Frustrating spins 2 on a singly bridged pair of triangles

All 6 sites have spin s = 2. H = Σ J Sᵢ·Sⱼ over 7 bonds:
J = 1 on 1–2, 2–3, 3–4, 4–5, 4–6
J = x on 1–3, 5–6
As x rises from 0, bound the first point x* at which the ground state's total spin changes.

Bounds are rounded outwards (lower ones down, upper ones up), and the intercepts and slopes of the states' lines are rounded up. Percentages come from the printed bounds.

Write H = A + xB. For x ≤ 0, Lieb–Mattis applies to the sublattices {1,3,5,6} and {2,4}, of spins 4×2 = 8 and 2×2 = 4, so S = 4. Let E be the lowest energy with S = 4, and F that of the other 12 sectors. Certified diagonalization (<0.1 s) gives, at x = 0:
S | multiplets | energy ≥ | slope ⟨B⟩ ≤
0 | 65 | −17.867 | 1.831
1 | 180 | −19.860 | 5.984
2 | 260 | −21.363 | 6.043
3 | 295 | −22.575 | 6.839
4 | 285 | −23.638 | 7.863
5 | 240 | −20.901 | 7.842
6 | 180 | −17.369 | 7.808
7 | 120 | −13.083 | 7.739
The 5 sectors left out have energy ≥ −8.097.

Split B into solvable pieces:
  S₁·S₃ ≥ −2×(2 + 1) = −6
  S₅·S₆ ≥ −2×(2 + 1) = −6
So B ≥ −6 − 6 = −12. By Weyl, F ≥ −22.575 − 12x while E's state at x = 0 gives E ≤ −23.637 + 7.863x, so x* ≥ 1.062/19.863 ≥ 0.0534.

E and F are concave, so they lie above their chords and below their states' lines ⟨A⟩ + x⟨B⟩. The spin holds while one of E's lines is under F's chords, and has changed once one of F's lines is under E's chords. A coarse scan first finds the spin changed at x = 0.5, so start there.
x = 0.5: E ≥ −19.732 with line −23.602 + 7.742x, and F ≥ −19.75 (S = 3) with line −21.577 + 3.657x.
  −23.602 + 7.742x minus F's chord is −1.027 at 0 and 0.019 at 0.5, so x* ≥ 0.5×1.027/1.046 ≥ 0.4909.
  −21.577 + 3.657x minus E's chord is 2.061 at 0 and −0.0165 at 0.5, so x* ≤ 0.5×2.061/2.0775 ≤ 0.4961.
x = 0.495: E ≥ −19.7701 with line −23.6033 + 7.7439x, and F ≥ −19.7677 (S = 3) with line −21.5791 + 3.6597x.
  [0, 0.495] is safe: at worst, at 0.495, −19.770 < −19.768.
  −23.6033 + 7.7439x minus F's chord is −0.0023695 at 0.495 and 0.01865 at 0.5, so x* ≥ 0.495 + 0.005×0.0023695/0.0210195 ≥ 0.4955.
  −21.5791 + 3.6597x minus E's chord is 0.0025515 at 0.495 and −0.01725 at 0.5, so x* ≤ 0.495 + 0.005×0.0025515/0.0198015 ≤ 0.4957.

So 0.4955 ≤ x* ≤ 0.4957. The width is 0.040% of the lower end, and Weyl's bound reached 11% of that end. To first order in x, S = 0 would cross at (−17.867 + 23.638)/(7.863 − 1.831) ≈ 0.957. Classical spins start to cant near 0.500. Further diagonalization finds a ground state with S = 3 at x = 0.497 and 0.5; S = 0 at x = 1; S = 1 at x = 1.5 and 2; S = 2 at x = 3 and 5; S = 1 at x = 10.